Onsager's bound for 105 ions in a round harmonic trap

105 classical point ions move in three dimensions: 50 of kind A (charge q = 1, stiffness s = 1), 15 of kind B (charge q = 1, stiffness s = 3), 30 of kind C (charge q = 2, stiffness s = 4) and 10 of kind D (charge q = 1, stiffness s = 6). A pair at distance r has the energy qq′/r, and the trap gives each particle qsρ²/2, where ρ is its distance from the centre. Enclose the lowest energy E₀.

Bounds are rounded outwards (lower ones down, upper ones up). Percentage gaps come from the printed bounds.

Onsager's idea is to smear each charge over a ball of radius a. By Newton's theorem that can only lower the repulsions, and it adds the self-energy 3q²/(5a). The result is a charged fluid, whose energy is convex in its density, so it can't lie below the fluid's equilibrium.

The fluid. A layer that encloses the charge y balances at ρ³ = y/s, and adds (3/2)(sy²)^(1/3) per unit charge, whose integral is 0.9(sy⁵)^(1/3). Stiffer kinds lie inside, with empty gaps between them.
kind | y | ρ | energy
D | 0 to 10 | 0 to 1.186 | 75.9
C | 10 to 70 | 1.357 to 2.596 | 1632.3
B | 70 to 85 | 2.858 to 3.049 | 589.7
A | 85 to 135 | 4.397 to 5.13 | 1718.5
The total is 4016.4.

Smearing also raises a particle's trap energy by (3/10)qsa². The two costs are least at a³ = q/s, when the ball has the fluid's density, and then total 0.9q²/a. The table uses the unrounded a.
kind | a | cost each | cost in all
A | 1 | 0.9 | 45.0
B | 0.6934 | 1.29802 | 19.5
C | 0.7937 | 4.53572 | 136.1
D | 0.5503 | 1.63541 | 16.4
Subtracting 217.0 gives E₀ ≥ 3799.4.

The best of 234 numerical descents gives 3799.4 ≤ E₀ ≤ 3815.8. Its particles lie at these ρ:
kind | fluid | crystal | 2a | median distance to the nearest particle of any kind
A | 4.40–5.13 | 50 at 4.70–4.76 | 2.00 | 2.30
B | 2.86–3.05 | 15 at 2.85–2.86 | 1.39 | 1.32
C | 1.36–2.60 | 30 at 1.96–2.20 | 1.59 | 1.31
D | 0.00–1.19 | 10 at 0.80–0.85 | 1.10 | 0.88

Overlapping balls account for 2.0% of the gap (uncertified, from unrounded values): 43 BC pairs within 1.49, the closest at 1.27 (0.1%); 73 CC pairs within 1.59, the closest at 1.30 (1.5%); 9 CD pairs within 1.34, the closest at 1.23 (under 0.1%) and 24 DD pairs within 1.10, the closest at 0.88 (0.4%). The rest is the smeared crystal's energy above the fluid's. Relative to the correlation energy, 200.6, by which the crystal undercuts the 4016.4 of the fluid, the gap is 8.2%. Other shapes, each at its best size, do no better:
smearing | lower bound | gap
hollow spheres | 3788.6 | 14%
Gaussian clouds | 3792.1 | 12%
balls of one radius, 0.79 | 3794.3 | 11%

By the virial theorem the trap holds a third of E₀, so in any ground state its energy is between 1266.4 and 1272.0.